Slowest relaxation of a stirred mixture of 3 species

N particles react by
2A ⇌ B + C, k = 3 forward, 1 back
A + B ⇌ B + C, k = 6 forward, 2 back
A + B ⇌ 2C, k = 9 forward, 1 back
A + C ⇌ 2C, k = 3 forward, 1 back
at rates k·nn′/N, or k·n(n − 1)/N for like reactants. Bound the master equation's least nonzero decay rate Δ, over all compositions, as N → ∞.

All bounds are rounded outwards (lower ones down, upper ones up). The percentage width comes from the printed bounds.

Write dp/dt = −Hp/N. Detailed balance holds at A:B:C = 1:1:3, so H is similar to a sum of positive terms hᵢⱼ, one for each pair of particles. Two particles: H = [[6,0,0,−1,0], [0,15,0,−2,−2], [0,0,3,0,−2], [−6,−6,0,3,0], [0,−9,−3,0,4]] on AA,AB,AC,BC,CC; and H = 0 on any other pair. So a pair term has norm at most 17.274.

Upper bounds. The fractions obey a′ = −6a² − 15ab − 3ac + 4bc + 2c², b′ = 3a² − 9ab − bc + c², c′ = 3a² + 24ab + 3ac − 3bc − 3c². Near an equilibrium, linear observables are eigenfunctions up to an error of order 1/√N, so each nonzero eigenvalue x of the linearized dynamics is at least Δ. Among the species present, its matrix is minus the Jacobian. For absent species it is instead minus the rate matrix of one such particle in that background, which counts as lost when a reaction leaves two of them. For example, by composition A:B:C,
0:1:0 has [[15,0,−2], [0,0,0], [−6,0,3]], x(x² − 18x + 33) = 0, so Δ ≤ 9 − 4√3 ≤ 2.0718.
1:1:3 has [[36,3,−13], [3,12,−5], [−39,−15,18]]/5, x(5x² − 66x + 141) = 0, so Δ ≤ (33 − 8√6)/5 ≤ 2.681.

Lower bounds. H² sums products of pair terms that coincide (≥ 0), share one particle (T) or are disjoint (R ≥ 0). If T + tR ≥ κH for n particles and some fixed t, averaging over the n-subsets of N particles gives T + tR(n − 3)/(N − 3) ≥ κH(N − 2)/(n − 2). For large N the left side is at most H², so Δ ≥ κ/(n − 2). For n = 3, κ is the least generalized eigenvalue away from the zero mode. On the class of connected states on which H acts:
AAA,AAB,AAC,ABB,ABC,ACC,BBC,BCC,CCC: H = [[18,0,0,0,−1,0,0,0,0], [0,36,0,0,−2,−2,−2,0,0], [0,0,12,0,0,−2,0,−2,0], [0,0,0,30,0,0,−4,−2,0], [−18,−12,0,0,21,0,0,−6,−6], [0,−18,−6,0,0,10,0,0,−6], [0,−6,0,−12,0,0,6,0,0], [0,0,−6,−18,−9,0,0,10,0], [0,0,0,0,−9,−6,0,0,12]], T = [[216,0,0,0,−30,0,0,6,6], [0,816,0,12,−78,−54,−66,12,24], [0,0,96,36,12,−30,0,−26,12], [0,12,12,474,12,0,−72,−42,0], [−540,−468,24,72,294,36,24,−100,−84], [0,−486,−90,0,54,114,36,12,−90], [0,−198,0,−216,12,12,42,12,0], [162,108,−78,−378,−150,12,36,108,18], [162,216,36,0,−126,−90,0,18,114]], κ = −2.387
That proves nothing.

Lower bounds on Δ as n grows. Knabe's version uses only the n-particle gap ε and the pair term's norm, and the other columns are κ/(n − 2):
n | largest matrix | gap ε of H ≥ | Knabe (ε − 17.274)/(n − 2) | t = 0 | t = 1 | t = 100 | seconds
3 | 9 | 3.851 | none | fails (≈ −2.4) | fails (≈ −2.4) | fails (≈ −2.4) | 0.01
4 | 14 | 5.265 | none | fails (≈ −0.96) | fails (≈ −0.43) | 1.21 | 0.01
5 | 20 | 6.865 | none | fails (≈ −0.39) | 0.276 | 1.75 | 0.01
7 | 35 | 10.76 | none | 0.103 | 0.974 | 2.037 | 0.02
10 | 65 | 17.38 | 0.0132 | 0.393 | 1.47 | 2.061 | 0.03
15 | 135 | 27.97 | 0.822 | 0.585 | 1.73 | 2.0660 | 0.06
25 | 350 | 48.77 | 1.36 | 0.723 | 1.88 | 2.0686 | 0.6

So 2.0686 ≤ Δ ≤ 2.0718, a width of 0.15% of the upper bound. A worst state (uncertified) at n = 25, t = 100 has mean composition <1:96:4%, against 0:100:0% for the best equilibrium above.